Exactly solvable pieces for the spin-1 Heisenberg model on the frustrated bilayer triangular lattice, J = (−1/2, 1, 1/2)

Spins 1 sit on the infinite frustrated bilayer triangular lattice. Its 2D cell has two sites (A1, A2), and A1(1,0) is A1 shifted by (1,0) cells. Each cell's 13 bonds form three symmetry classes:
class 1, J₁ = −1/2: A1–A1(1,0), A1–A1(0,1), A1–A1(1,−1), A2–A2(1,0), A2–A2(0,1), A2–A2(1,−1) (in a layer, making separate nets)
class 2, J₂ = 1: A1–A2 (rungs, making dimers)
class 3, J₃ = 1/2: A1–A2(1,0), A1–A2(−1,0), A1–A2(0,1), A1–A2(0,−1), A1–A2(1,−1), A1–A2(−1,1) (diagonals between the layers, making a connected net)
H = Σ J Sᵢ·Sⱼ counts each bond once, with ħ = 1. Bound the ground-state energy per site, e.

Decimal bounds are rounded outwards (lower ones down, upper ones up). Gaps and percentages come from the printed numbers.

Let cₖ be the mean of ⟨S·S⟩ over class k. The classes have 3, 1/2 and 3 bonds per site, so e = −(3/2)c₁ + (1/2)c₂ + (3/2)c₃. An operator inequality on a small piece, averaged over its symmetry copies, constrains c₁, c₂ and c₃ in any state. Minimizing e under such constraints gives a lower bound. A piece's sites are numbered as listed, and a sum of spins shares its letter with its quantum number.

Single bonds allow −2 ≤ c₁, c₂, c₃ ≤ 1, so e ≥ −11/2, with the optimum c = (1, −2, −2).

Stars.
(a) On the three-arm star {A1, A2, A2(1,0), A2(−1,0)}, K = S₂+S₃+S₄ and T = S₁+K give S₁·K = (1/2)T(T+1) − (1/2)K(K+1) − 1, with minimum −4 at (K, T) = (3, 2) (next −3 at (2, 1), then −2 at (1, 0)). Its bonds 1–2 (class 2) and 1–3, 1–4 (class 3) give c₂ + 2c₃ ≥ −4, which the last optimum's −6 violates.
(b) On the seven-arm star {A1, A2, A2(1,0), A2(−1,0), A2(0,1), A2(0,−1), A2(1,−1), A2(−1,1)}, K = S₂+…+S₈ and T = S₁+K give S₁·K = (1/2)T(T+1) − (1/2)K(K+1) − 1, with minimum −8 at (K, T) = (7, 6) (next −7 at (6, 5), then −6 at (5, 4)). Its bonds 1–2 (class 2) and 1–3, 1–4, 1–5, 1–6, 1–7, 1–8 (class 3) give c₂ + 6c₃ ≥ −8, which the last optimum's −14 violates.
By c₁ ≤ 1, (a) and (b), e = (3/2)(−c₁) + (3/8)(c₂ + 2c₃) + (1/8)(c₂ + 6c₃) ≥ −3/2 − 3/2 − 1 = −4, now at c = (1, −2, −1).

Simplices.
(c) On the tetrahedron {A1, A2, A1(0,1), A2(1,0)}, T = S₁+S₂+S₃+S₄ gives S₁·S₂ + S₁·S₃ + S₁·S₄ + S₂·S₃ + S₂·S₄ + S₃·S₄ = (1/2)T(T+1) − 4, with minimum −4 at T = 0 (next −3 at 1, then −1 at 2). Its bonds 1–3, 2–4 (class 1), 1–2 (class 2) and 1–4, 2–3, 3–4 (class 3) give 2c₁ + c₂ + 3c₃ ≥ −4, which the last optimum's −3 satisfies.
They gain nothing, as c = (1, −2, −1) still satisfies all 6 inequalities kept for these pieces. The others aren't listed here.

Complete multipartite pieces.
(d) On the complete bipartite graph of 2 + 4 sites {A1, A1(1,0), A2, A2(1,0), A2(0,1), A2(1,−1)}, K = S₁+S₂, L = S₃+S₄+S₅+S₆ and T = K+L give K·L = (1/2)T(T+1) − (1/2)L(L+1) − (1/2)K(K+1), with minimum −10 at (K, L, T) = (2, 4, 2) (next −8 at (2, 3, 1)). Its bonds 1–3, 2–4 (class 2) and 1–4, 1–5, 1–6, 2–3, 2–5, 2–6 (class 3) give 2c₂ + 6c₃ ≥ −10, which the last optimum's −10 just meets.
They gain nothing, as c = (1, −2, −1) still satisfies all 29 inequalities kept for these pieces. The others aren't listed here.

Pieces with weighted inner bonds gain nothing, as c = (1, −2, −1) still satisfies all 1872 inequalities kept for these pieces, which aren't listed here.

Trial states give upper bounds.
Put A2 down and A1 up in every cell. Then 0 of 6, 1 of 1 and 6 of 6 bonds are antiparallel, so c = (1, −1, −1) and e ≤ −7/2 = −3.5.
On each antiparallel bond, with i up and j down, now apply exp(−2iθ SˣᵢSʸⱼ), and write s = sin θ, u = cos θ. These gates commute, and a partner of spin S shortens a site's mean spin by u^(2S). Summing 2S over a site's partners gives m = 14. With g = uᵐ⁻¹, a gated bond's ⟨S·S⟩ is multiplied by gᵢgⱼ + s(gᵢ + gⱼ), and any other's by u^(2S) for each partner that its ends don't share:
  c₁ = u¹²
  c₂ = −u²⁶ − 2su¹³
  c₃ = −u²⁶ − 2su¹³
At s = 0.06, c ≈ (0.9786, −1.0714, −1.0714) and e ≤ −3.6107.

Each row keeps the pieces above it, except in the last column. Gaps run from the exact fractions above to the −3.6107 of the gated state, relative to its magnitude.
pieces added | inequalities kept for these pieces (the strongest for each left side) | e ≥ | gap | e ≥ from these and single bonds
single bonds | 6 | −5.5000 | 52% | −5.5000
stars | 13 | −4.0000 | 11% | −4.0000
simplices | 6 | −4.0000 | 11% | −4.5000
complete multipartite pieces | 29 | −4.0000 | 11% | −4.0000
pieces with weighted inner bonds | 1872 | −4.0000 | 11% | −4.0000
The last column also rests on:
  2c₁ + 2c₂ + 6c₃ ≥ −8, from weights 1 (1–3, 1–4, 1–5, 1–6, 2–3, 2–4, 2–5, 2–6, 3–4, 5–6) on the 6-site piece {A1, A1(1,0), A2, A2(1,−1), A2(1,0), A2(0,1)}
  for simplices, e = (5/2)(−c₁) + (1/2)(2c₁ + c₂ + 3c₃) ≥ −5/2 − 2 = −9/2
  for complete multipartite pieces, e = (3/2)(−c₁) + (1/4)(2c₂ + 6c₃) ≥ −3/2 − 5/2 = −4
  for pieces with weighted inner bonds, e = 2(−c₁) + (1/4)(2c₁ + 2c₂ + 6c₃) ≥ −2 − 2 = −4
Of the inequalities kept in all rows together, 1915 aren't printed above, as no bound in the table needs them.

So −4.0000 ≤ e ≤ −3.6107. The gated state leaves slack 0.0214 in c₁ ≤ 1, 0.7858 in (a) and 0.5002 in (b). Multiplied by 3/2, 3/8 and 1/8, that is 8%, 76% and 16% of the gap of 0.3893. With e ≤ −3.6107, single bonds and the lettered inequalities force c₁ ≥ 0.740; c₂ ≤ −0.442; −1.260 ≤ c₃ ≤ −0.740.

Varying J₃ alone also uses:
  6c₃ ≥ −7, from equal weights on the six-arm star {A1, A2(1,0), A2(−1,0), A2(0,1), A2(0,−1), A2(1,−1), A2(−1,1)}
The bound is then a broken line:
J₃ | optimal c | e ≥
0 to 1 | (1, −2, −1) | −5/2 − 3J₃
1 to 2 | (1, −1, −7/6) | −2 − (7/2)J₃